Onsager's bound with moving nuclei: two of charge 2 and mass 1, with five of charge −1

In the 3D continuum and in atomic units, two particles of mass 1 and charge 2 and five of mass 1 and charge −1 interact by Coulomb forces alone. No exchange symmetry is imposed. Bound E, the bottom of the spectrum at zero total momentum.

Final and intermediate bounds are rounded outwards (lower ones down, upper ones up), with their coefficients rounded in the safe direction. Gaps come from the printed bounds.

1. Equal shares. Drop the repulsions, and let each particle split its kinetic energy equally among its attractive pairs. Each of the 10 pairs is a hydrogen atom, ak² − 2/r ≥ −4/(4a), where k is conjugate to r and a = 1/10 + 1/4 = 0.35. So E ≥ −40/(4·0.35) = −200/7 ≥ −28.572.

2. Tuned shares. Write the momenta as Q/2 + uᵢ for the positive particles and −Q/5 + vⱼ for the negative ones, where Σ uᵢ = Σ vⱼ = 0. Let S = Σ uᵢ² and S′ = Σ vⱼ². The commutators of rᵢⱼ with uᵢ, −vⱼ and Q are 1/2, 4/5 and 1 times the canonical one. The kinetic energy is S/2 + S′/2 + 0.35Q². Since (1/2)·0.424 + 0.8·0.671 + 0.2512 = 1, k = 0.424uᵢ − 0.671vⱼ + 0.2512Q is conjugate to rᵢⱼ, and Σ k² ≤ 0.89888S + 0.90049S′ + 0.63102Q². With a = 0.554, aΣ k² is at most the kinetic energy, term by term, so E ≥ −40/(4·0.554) = −5000/277 ≥ −18.051.

3. Onsager's argument. Split 1/r = w + s with s = δ/(e^(δr) − 1). At wavenumber cδ, w's Fourier transform is proportional to 1/c² − Σ 2n/(n² + c²)², which is positive (Mathieu). So Σ qᵢqⱼw ≥ 0 with i = j included, and w(0) = δ/2. The w terms of all pairs are at least −(2·4 + 5)δ/4. Of the s terms keep only the attractions, with the last step's a and Hulthén's ak² − 2s ≥ −(2 − aδ)²/(4a):
E ≥ −10(2 − 0.554δ)²/(4·0.554) − 13δ/4 ≥ −18.051 + 27δ/4 − 1.385δ². At δ = 2.4, E ≥ −9.829.

4. A trial state. Form two separate atoms, with one particle far away. In a product of e^(−ζr) about a nucleus, the recoil's cross terms vanish, and the reduced mass is 1/2. Each pair repels by 5ζ/8.
With two particles attached, the energy 2ζ² − 4ζ + 5ζ/8 is −729/512 at ζ = 27/32.
So E ≤ −2·(729/512) = −729/256 ≤ −2.847.

Result: −9.829 ≤ E ≤ −2.847. Relative to the trial state's total binding, 2.847, the gaps are 904% (equal shares), 534% (tuned shares) and 245% (Onsager).

Second case. Two particles of mass 2 and charge 2 and five of mass 1 and charge −1 interact by Coulomb forces alone.

1. Equal shares. Each of the 10 pairs is a hydrogen atom, ak² − 2/r ≥ −4/(4a), where k is conjugate to r and a = 1/20 + 1/4 = 0.3. So E ≥ −40/(4·0.3) = −100/3 ≥ −33.34.

2. Tuned shares. The kinetic energy is S/4 + S′/2 + 0.225Q². Since (1/2)·0.338 + 0.8·0.756 + 0.2262 = 1, k = 0.338uᵢ − 0.756vⱼ + 0.2262Q is conjugate to rᵢⱼ, and Σ k² ≤ 0.57122S + 1.1431S′ + 0.51167Q². With a = 0.437, aΣ k² is at most the kinetic energy, term by term, so E ≥ −40/(4·0.437) = −10000/437 ≥ −22.89.

3. Onsager's argument. The w terms of all pairs are at least −(2·4 + 5)δ/4. Of the s terms keep only the attractions, with the last step's a and Hulthén's ak² − 2s ≥ −(2 − aδ)²/(4a):
E ≥ −10(2 − 0.437δ)²/(4·0.437) − 13δ/4 ≥ −22.89 + 27δ/4 − 1.0925δ². At δ = 3.1, E ≥ −12.47.

4. A trial state. Form two separate atoms, with one particle far away. In a product of e^(−ζr) about a nucleus, the recoil's cross terms vanish, and the reduced mass is 2/3. Each pair repels by 5ζ/8.
With two particles attached, the energy 3ζ²/2 − 4ζ + 5ζ/8 is −243/128 at ζ = 9/8.
So E ≤ −2·(243/128) = −243/64 ≤ −3.79.

Result: −12.47 ≤ E ≤ −3.79. Relative to the trial state's total binding, 3.79, the gaps are 780% (equal shares), 504% (tuned shares) and 229% (Onsager).

Third case. Two particles of mass 4 and charge 2 and five of mass 1 and charge −1 interact by Coulomb forces alone.

1. Equal shares. Each of the 10 pairs is a hydrogen atom, ak² − 2/r ≥ −4/(4a), where k is conjugate to r and a = 1/40 + 1/4 = 0.275. So E ≥ −40/(4·0.275) = −400/11 ≥ −36.37.

2. Tuned shares. The kinetic energy is S/8 + S′/2 + 0.1625Q². Since (1/2)·0.261 + 0.8·0.824 + 0.2103 = 1, k = 0.261uᵢ − 0.824vⱼ + 0.2103Q is conjugate to rᵢⱼ, and Σ k² ≤ 0.34061S + 1.3580S′ + 0.44227Q². With a = 0.366, aΣ k² is at most the kinetic energy, term by term, so E ≥ −40/(4·0.366) = −5000/183 ≥ −27.33.

3. Onsager's argument. The w terms of all pairs are at least −(2·4 + 5)δ/4. Of the s terms keep only the attractions, with the last step's a and Hulthén's ak² − 2s ≥ −(2 − aδ)²/(4a):
E ≥ −10(2 − 0.366δ)²/(4·0.366) − 13δ/4 ≥ −27.33 + 27δ/4 − 0.915δ². At δ = 3.7, E ≥ −14.89.

4. A trial state. Form two separate atoms, with one particle far away. In a product of e^(−ζr) about a nucleus, the recoil's cross terms vanish, and the reduced mass is 0.8. Each pair repels by 5ζ/8.
With two particles attached, the energy 5ζ²/4 − 4ζ + 5ζ/8 is −2.278125 at ζ = 1.35.
So E ≤ −2·2.278125 ≤ −4.55.

Result: −14.89 ≤ E ≤ −4.55. Relative to the trial state's total binding, 4.55, the gaps are 699% (equal shares), 501% (tuned shares) and 227% (Onsager).

Fourth case. Two particles of mass 10 and charge 2 and five of mass 1 and charge −1 interact by Coulomb forces alone.

1. Equal shares. Each of the 10 pairs is a hydrogen atom, ak² − 2/r ≥ −4/(4a), where k is conjugate to r and a = 1/100 + 1/4 = 0.26. So E ≥ −40/(4·0.26) = −500/13 ≥ −38.47.

2. Tuned shares. The kinetic energy is S/20 + S′/2 + Q²/8. Since (1/2)·0.178 + 0.8·0.89 + 0.199 = 1, k = 0.178uᵢ − 0.89vⱼ + 0.199Q is conjugate to rᵢⱼ, and Σ k² ≤ 0.15842S + 1.5842S′ + 0.39601Q². With a = 0.315, aΣ k² is at most the kinetic energy, term by term, so E ≥ −40/(4·0.315) = −2000/63 ≥ −31.75.

3. Onsager's argument. The w terms of all pairs are at least −(2·4 + 5)δ/4. Of the s terms keep only the attractions, with the last step's a and Hulthén's ak² − 2s ≥ −(2 − aδ)²/(4a):
E ≥ −10(2 − 0.315δ)²/(4·0.315) − 13δ/4 ≥ −31.75 + 27δ/4 − 0.7875δ². At δ = 4.3, E ≥ −17.29.

4. A trial state. Form two separate atoms, with one particle far away. In a product of e^(−ζr) about a nucleus, the recoil's cross terms vanish, and the reduced mass is 10/11. Each pair repels by 5ζ/8.
With two particles attached, the energy 1.1ζ² − 4ζ + 5ζ/8 is −3645/1408 at ζ = 135/88.
So E ≤ −2·(3645/1408) = −3645/704 ≤ −5.17.

Result: −17.29 ≤ E ≤ −5.17. Relative to the trial state's total binding, 5.17, the gaps are 644% (equal shares), 514% (tuned shares) and 234% (Onsager).